Beyond T2 with three-electron density matrices: CH₃PH⁻, (6e, 6o)

The model geometry is Cs, with these bond lengths in Å: C–P 1.90; C–H1, C–H2 1.11; C–H3 1.10; P–H4 1.45. Angles: H3–C–P 108°, H1–C–P 115°, H4–P–C 94°. Dihedrals: H1–C–P–H4 62°, H3–C–P–H4 180°. H is the Coulomb Hamiltonian of 6 electrons in the 6 natural orbitals of a ¹A′ CASSCF/cc-pVDZ solution, with 10 inner orbitals (7 a′, 3 a″) kept full. This finite model is defined by its integrals in double precision, and its lower bounds say nothing about the continuum.

Orbitals (Cs labels; main atomic weights):
1 (a′): σ(C–H3); C 2p 36%, H3 1s 32%, P 3p 13%
2 (a′): σ(C–P, P–H4); P 3p 40%, C 2p 21%, H4 1s 16%
3 (a′): σ(C–P, P–H4); C 2p 32%, P 3p 32%, H4 1s 25%
4 (a′): σ*(C–P, P–H4); P 3p 33%, H4 1s 21%, P 3s 13%
5 (a′): σ*(C–P, P–H4); P 3p 47%, C 2p 20%
6 (a′): σ*(C–H3); H3 1s 38%, C 2p 27%, P 3p 12%

The determinant Φ with occupations |222000⟩ lies at −380.8808 hartree. E is H's lowest singlet eigenvalue, in millihartree (mEh) from there, and −E will be called the correlation energy. How much of the gap that the two-electron conditions leave do the four three-electron conditions close, and which of them matter?

Energy bounds are rounded outwards (lower ones down, upper ones up). The gaps and percentages that follow come from the printed numbers.

⟨H⟩ is linear in the one- and two-electron density matrices (the moments), so its minimum under conditions that every state obeys is a lower bound, here certified in interval arithmetic. The minimizing moments are called the optimum. With annihilators a, occupations n = a†a and their total N, ⟨B†B⟩ ≥ 0 for any linear combination B of monomials aa (D), a†a† (Q) or a†a (G). For aaa (T1) or a†aa (T2), the three-electron terms cancel in ⟨B†B + BB†⟩ ≥ 0. The moments are spin-invariant, and obey the sum rules ⟨X(N − 6)⟩ = ⟨XS_z⟩ = 0 for X = 1 or a†a.

Full CI (175 ¹A′ functions) gives a state Ψ with the leading weights |222000⟩ 0.967, |211110⟩ 0.0064, |220020⟩ 0.0035, |121011⟩ 0.0031, |022002⟩ 0.0031, |202200⟩ 0.0025. Ψ proves E ≤ −50.0699 and is numerically exact, so a lower bound's gap to that is its own slack. With two-electron moments alone:
conditions | E ≥ | gap | gap over −E | seconds
DQG | −52.42 | 2.3501 | 4.7% | 0.1
DQG+T1 | −50.369 | 0.2991 | 0.60% | 0.2
DQG+T1+T2 | −50.1113 | 0.0414 | 0.083% | 1.7

T1 and T2 each ask only that a sum of two squares be positive. With three-electron moments as further unknowns, each square can be held positive alone: ⟨B†B⟩ ≥ 0 for B of type aaa (D3) and a†a†a† (Q3), which add up to T1, and a†aa (E3) and a†a†a (F3), which add up to T2. The sum rules, now also with X = a†a†aa, tie the 20 electron triples to the 15 pairs. The unknowns grow from 372 to 3,067, and the new conditions are matrices of these sizes, by spatial symmetry.
operators | a′
D3, Q3, spin 1/2 | 70
D3, Q3, spin 3/2 | 20
E3, F3, spin 1/2 | 216
E3, F3, spin 3/2 | 90

Each line below adds some of them to DQG+T1+T2. An eigenvalue is the least value of a condition's mean square over B with coefficients of norm 1, and the last column has those below −10⁻⁵ of the conditions left out, at the optimum found. That optimum is uncertified. Its three-electron moments do not enter ⟨H⟩ and need not be unique, so one violated inequality can sometimes be mended at no cost, even where the whole condition cannot.
added | E ≥ | gap over −E | share of the DQG+T1+T2 gap closed | seconds | eigenvalues
D3 and Q3 | −50.1111 | 0.082% | 0.5% | 35 | E3 −0.00032, F3 −0.00033
E3 | −50.0718 | 0.0038% | 95% | 40 | Q3 −0.00007, F3 −0.00010
F3 | −50.0720 | 0.0042% | 95% | 32 | D3 −0.00009, E3 −0.00013
E3 and F3 | −50.0702 | 0.00060% | 99.3% | 43 | –
all four | −50.0702 | 0.00060% | 99.3% | 50 | –

With D3 and Q3, the optimum violates F3, for example on orbitals 1 [σ(C–H3)] and 2, 3 [σ(C–P, P–H4)]. Take B₁ = a†₁↑a†₃↑a₃↓ and B₂ = a†₂↑a†₃↑a₃↓.
rounded mean of | Ψ | optimum
B₁†B₁ = (1−n₁↑)(1−n₃↑)n₃↓ = n₃↓ − n₁↑n₃↓ − n₃↑n₃↓ + n₁↑n₃↑n₃↓ | 0.000256 | 0.000245
B₂†B₂ = (1−n₂↑)(1−n₃↑)n₃↓ | 0.000085 | 0.000067
B₁†B₂ = −(1−n₃↑)n₃↓a†₂↑a₁↑ | 0.000123 | 0.000137
In the last column the cross term's size exceeds the Cauchy–Schwarz limit √(0.000245×0.000067) = 0.000128. For B = B₁ − 2B₂, ⟨B†B⟩ = 0.000245 + 4×0.000067 − 4×0.000137 = −0.000035, against 0.000104 in Ψ. T2 lets this pass, because the optimum's ⟨BB†⟩ is about 0.011, which makes up for it. Imposing this 2×2 block alone gains next to nothing.

The optima can be compared with Ψ. In this selection, n with no arrow counts both spins, and S is an orbital's spin.
rounded mean of | Ψ | all four | DQG+T1+T2 | DQG
n₁ | 1.980 | 1.980 | 1.980 | 1.979
n₂ | 1.980 | 1.980 | 1.980 | 1.977
n₃ | 1.974 | 1.974 | 1.974 | 1.974
n₄ | 0.023 | 0.023 | 0.023 | 0.023
n₅ | 0.022 | 0.022 | 0.022 | 0.025
n₆ | 0.020 | 0.020 | 0.020 | 0.021
a†₅↑a†₅↓a₃↓a₃↑ | −0.059 | −0.059 | −0.060 | −0.070
a†₆↑a†₆↓a₁↓a₁↑ | −0.056 | −0.056 | −0.056 | −0.055
a†₄↑a†₄↓a₂↓a₂↑ | −0.050 | −0.050 | −0.051 | −0.061
S₄·S₅ | −0.006 | −0.006 | −0.006 | −0.003
S₂·S₃ | −0.006 | −0.006 | −0.006 | −0.004

So −50.0702 ≤ E ≤ −50.0699. The three-electron conditions close the gap to 0.0003 mEh, for 29 times the run time.